Weighted clusters for the spin-1/2 Heisenberg model on the J₁–J₂–J₃ triangular lattice, J = (1, 0.6, 0.6)

Spins 1/2 sit on the infinite J₁–J₂–J₃ triangular lattice. Its 2D cell has one site (A), and A(1,0) is A shifted by (1,0) cells. Each cell's nine bonds form three symmetry classes:
class 1, J₁ = 1: A–A(1,0), A–A(0,1), A–A(1,−1) (first neighbours, making a connected net)
class 2, J₂ = 0.6: A–A(1,1), A–A(2,−1), A–A(1,−2) (second neighbours, making separate nets)
class 3, J₃ = 0.6: A–A(2,0), A–A(0,2), A–A(2,−2) (third neighbours, making separate nets)
H = Σ J Sᵢ·Sⱼ counts each bond once, with ħ = 1. Bound the ground-state energy per site, e.

Bounds are rounded outwards (lower ones down, upper ones up), and a tiny safety margin can shift even round values. Gaps and percentages come from the printed numbers.

Let c₁, c₂, c₃ be the means of ⟨S·S⟩ over each class. Then e = 3c₁ + 1.8 c₂ + 1.8 c₃. Adding angular momenta shows 3c₃ ≥ −3/4 on a triangle (A, A(2,0), A(0,2)), 4c₁ + 4c₂ + 2c₃ ≥ −3/2 on a 5-site simplex (A, A(0,1), A(2,0), A(1,1), A(1,−1)) and 12c₁ + 6c₂ + 3c₃ ≥ −9/4 on a 7-site simplex (A, A(1,0), A(−1,0), A(0,1), A(0,−1), A(1,−1), A(−1,1)). Multiplying by 0.3, 0.15 and 0.2 and summing gives e ≥ −0.9000.

Any state bounds e from above. These repeat a unit along the given cell vectors, perhaps with commuting or disjoint gates on top, so that interval arithmetic can evaluate them on the infinite lattice.
optimized unit | repeated by | e ≤
five unentangled spins | (2,−3) (1,1) | −0.3368
five spins with 45 commuting gates exp(−iθSᶻSᶻ), one a bond, in local axes | (2,−3) (1,1) | −0.4516
one 10-site cluster | (4,−2) (1,2) | −0.4300
one 15-site cluster joined by three 4-site gates | (4,−3) (1,3) | −0.4532

For Anderson's cluster bound, spread one cell's total couplings, 3 for c₁, 1.8 for c₂ and 1.8 for c₃, over the matching terms in a cluster, to make an operator W. Averaged over its symmetry copies, ⟨W⟩ = e in the ground state, so e ≥ λ for its lowest eigenvalue λ. The weights can be tuned, and other terms added with weights that cancel over equivalent places, since neither changes that average. These are six of 50 clusters tried with tuned weights, each the best trade-off of bound and simplicity in its size range, except IV, picked as a weaker contrast:
I, a 5-site simplex: A, A(1,0), A(−1,0), A(0,1), A(0,−1)
II, a 6-site simplex with two of its 30 neighbours: A, A(1,0), A(−1,0), A(0,−1), A(1,−1), A(1,−2), A(−1,−1), A(0,−2)
III, A with ten of its 18 neighbours: A, A(−1,0), A(0,−1), A(−1,1), A(1,0), A(0,1), A(1,−1), A(−1,−1), A(−2,1), A(1,−2), A(−1,2)
IV, a 6-site simplex with six of its 31 neighbours: A, A(0,1), A(2,0), A(1,1), A(1,−1), A(2,−1), A(0,−1), A(−1,1), A(0,2), A(2,1), A(3,−1), A(2,−2)
V, A with twelve of its 18 neighbours: A, A(−1,0), A(0,−1), A(−1,1), A(1,0), A(0,1), A(1,−1), A(−1,−1), A(−2,1), A(1,−2), A(−1,2), A(0,−2), A(−2,2)
VI, a tetrahedron with twelve of its 26 neighbours: A, A(1,0), A(0,1), A(1,1), A(2,−1), A(−1,2), A(−1,−1), A(2,2), A(2,0), A(1,−1), A(−1,1), A(0,2), A(−1,0), A(0,−1), A(2,1), A(1,2)

The table has certified lower bounds on e, with the number of free weights in brackets. The gap is from a row's best bound to the best trial state's energy, relative to that energy's magnitude, 0.4532.
cluster | sites | bonds by class | equal weights | tuned weights | added pair terms | added four-site terms | gap | seconds
I | 5 | 6+2+2 | −1.5501 | −1.3501 (1) | none free | none free | 198% | <0.1
II | 8 | 14+7+5 | −1.0763 | −0.8269 (12) | none free | −0.7895 (75) | 74% | 0.3
III | 11 | 20+13+11 | −0.7855 | −0.7207 (22) | −0.7177 (25) | not run | 58% | 0.7
IV | 12 | 18+12+15 | −0.8827 | −0.7688 (3) | none free | −0.7623 (16) | 68% | 0.9
V | 13 | 26+17+13 | −0.7997 | −0.6781 (28) | −0.6743 (36) | not run | 49% | 3
VI | 16 | 33+21+20 | −0.7836 | −0.6508 (20) | −0.6479 (29) | not run | 43% | 25
On VI, tuned weights close 40% of the gap from −0.7836 and added pair terms 0.88%. The 11 sites of III beat the 12 of IV by 0.0446.

Number the sites of IV from 1 to 12. Each row's terms share its weight evenly.
for | terms | equal weight | mean in a ground state of that W | tuned weight
c₁ | 1–2, 1–5, 2–4, 3–4, 3–6, 5–6 | 1 | 0.106 | 1.761
c₁ | 1–7, 1–8, 2–8, 2–9, 3–10, 3–11, 4–9, 4–10, 5–7, 5–12, 6–11, 6–12 | 2 | −0.232 | 1.239
c₂ | 1–4, 1–6, 2–3, 2–5, 3–5, 4–6 | 0.9 | −0.213 | 1.612
c₂ | 7–8, 7–12, 8–9, 9–10, 10–11, 11–12 | 0.9 | −0.213 | 0.188
c₃ | 1–3, 2–6, 4–5 | 0.36 | −0.202 | 0.756
c₃ | 1–9, 1–12, 2–7, 2–10, 3–9, 3–12, 4–8, 4–11, 5–8, 5–11, 6–7, 6–10 | 1.44 | −0.048 | 1.044
Equal weights let c₁ be −0.232 on 1–7 but 0.106 on the equivalent 1–2. Tuning gives these two terms the weights 0.10 and 0.29, and both means become −0.117 in a mixture of the tuned W's lowest states. For total Sᶻ = 0, 1, 2, 3, 4, W's lowest levels are −0.7691, −0.7612, −0.7199, −0.6284, −0.1544, and no other sector goes below the least of them. With these rounded weights, interval Cholesky factorization proves W ≥ −0.7691, so e ≥ −0.7691. The table's −0.7688 comes from a separate certificate, with the weights tuned to seven decimals.

The best lower bound is the table's entry for VI with added pair terms, whose certificate isn't printed. So −0.6479 ≤ e ≤ −0.4532, which is 0.1164 to 0.3111 below the unentangled state's −0.3368.
uncertified mean | optimum of cluster VI | best trial state | difference × coefficient in e
c₁ | −0.0497 | −0.0640 | −0.0429
c₂ | −0.0885 | −0.0480 | 0.0729
c₃ | −0.1885 | −0.0972 | 0.1643
The last column adds up to 0.1943, which differs from cluster VI's gap of 0.1947 owing to rounding.

Retuning cluster V, without added terms, at other values of J₃ gives these bounds, beside its uncertified means:
J₃ | e ≥ | c₁ | c₂ | c₃
0 | −0.6716 | −0.13 | −0.15 | 0.22
0.2 | −0.5651 | −0.10 | −0.18 | 0.11
0.4 | −0.5754 | −0.06 | −0.13 | −0.13
0.8 | −0.8061 | −0.05 | −0.07 | −0.22
1 | −0.9429 | −0.04 | −0.07 | −0.23
1.4 | −1.2244 | −0.04 | −0.06 | −0.24
Used as a trial state at another J₃, the original ground state has energy e + (3c₃)(J₃ − 0.6), which can't be below that row's bound. Since e ≤ −0.4532, J₃ = 1.4 gives c₃ ≥ (−1.2244 + 0.4532)/2.4 ≥ −0.322 and J₃ = 0.2 gives c₃ ≤ (−0.5651 + 0.4532)/(−1.2) ≤ 0.094.